A particle in a wavy disc with the harmonics 1, 3 and 4

A hard wall follows (1.5ρ cos t, ρ sin t), with ρ = 1 + 0.2 cos t + 0.05 cos 3t − 0.1 cos 4t. Bound the lowest eigenvalue λ of the continuum −∇² inside.

Bounds, including those on the sums u and v, are rounded outwards (lower ones down, upper ones up). Percentages come from the printed bounds.

The area is 1.539375π, so Faber–Krahn gives λ ≥ 3.756. In polar coordinates, these two sums solve −∇²ψ = k²ψ exactly, for k = 2 and 2.13:

u = J₀(2r) + 0.39 J₁(2r) cos θ + 0.85 J₂(2r) cos 2θ + 0.48 J₃(2r) cos 3θ − 1.3 J₄(2r) cos 4θ
v = J₀(2.13r) + 0.58 J₁(2.13r) cos θ + 0.75 J₂(2.13r) cos 2θ + 0.64 J₃(2.13r) cos 3θ − 0.98 J₄(2.13r) cos 4θ

Along the part of the wall that symmetry doesn't repeat, with each term rounded to three decimals and left out if that gives zero:

t | r, θ | u on the wall | v on the wall
0° | 1.725, 0.0° | −0.373 + 0.062 + 0.395 + 0.183 − 0.256 = 0.011 | −0.398 + 0.037 + 0.325 + 0.260 − 0.227 = −0.003
15° | 1.735, 10.1° | −0.376 + 0.058 + 0.369 + 0.159 − 0.197 = 0.013 | −0.399 + 0.032 + 0.302 + 0.226 − 0.175 = −0.014
30° | 1.703, 21.1° | −0.365 + 0.064 + 0.296 + 0.081 − 0.025 = 0.051 | −0.394 + 0.046 + 0.245 + 0.116 − 0.022 = −0.009
45° | 1.537, 33.7° | −0.284 + 0.101 + 0.159 − 0.030 + 0.130 = 0.076 | −0.339 + 0.111 + 0.138 − 0.044 + 0.118 = −0.016
60° | 1.260, 49.1° | −0.058 + 0.126 − 0.055 − 0.089 + 0.095 = 0.019 | −0.135 + 0.169 − 0.050 − 0.135 + 0.088 = −0.063
75° | 1.006, 68.1° | 0.217 + 0.084 − 0.218 − 0.057 − 0.002 = 0.024 | 0.142 + 0.122 − 0.208 − 0.089 − 0.002 = −0.035
90° | 0.900, 90.0° | 0.340 − 0.260 − 0.030 = 0.050 | 0.272 − 0.250 − 0.029 = −0.007
105° | 0.972, 111.9° | 0.256 − 0.084 − 0.209 + 0.053 − 0.002 = 0.014 | 0.184 − 0.124 − 0.199 + 0.082 − 0.002 = −0.059
120° | 1.146, 130.9° | 0.060 − 0.138 − 0.050 + 0.072 + 0.068 = 0.012 | −0.018 − 0.194 − 0.047 + 0.111 + 0.064 = −0.084
135° | 1.267, 146.3° | −0.065 − 0.159 + 0.147 + 0.021 + 0.071 = 0.015 | −0.142 − 0.213 + 0.135 + 0.031 + 0.065 = −0.124
150° | 1.220, 158.9° | −0.019 − 0.186 + 0.276 − 0.045 − 0.009 = 0.017 | −0.097 − 0.255 + 0.255 − 0.068 − 0.008 = −0.173
165° | 1.062, 169.9° | 0.153 − 0.217 + 0.303 − 0.062 − 0.042 = 0.135 | 0.076 − 0.312 + 0.286 − 0.096 − 0.039 = −0.085
180° | 0.975, 180.0° | 0.253 − 0.226 + 0.290 − 0.058 − 0.040 = 0.219 | 0.180 − 0.331 + 0.277 − 0.091 − 0.038 = −0.003

A fine grid with a bound on the second derivative proves u ≥ 0.0051 and v ≤ −0.0019 on the whole wall. As v(0) = 1, a nodal domain of v lies inside, so λ ≤ 2.13² = 4.5369. If u were negative somewhere inside, that nodal domain would have the level 2², and so by Faber–Krahn an area of at least 1.445π. For r ≤ 0.35, |Jₘ(x)| ≤ (x/2)ᵐ/m! gives u ≥ J₀(0.7) − 0.193 > 0. The remaining area 1.416875π is too small. So u is positive, and by Barta λ ≥ 2² = 4. Linear programs for the coefficients, which must leave a margin for the gaps in the grid, give:

highest order | lower | upper | gap/upper | time
0 | 1.92 | 7.15 | 73% | 0.3 s
1 | 2.54 | 7.15 | 64% | 0.5 s
2 | 3.60 | 4.96 | 27% | 0.5 s
4 | 4.04 | 4.52 | 11% | 0.5 s
7 | 4.12 | 4.39 | 6.2% | 0.9 s
11 | 4.20 | 4.33 | 3.0% | 1.0 s
17 | 4.224 | 4.308 | 1.9% | 1.7 s

The best lower bound, 4.224, beats Faber–Krahn by 12%.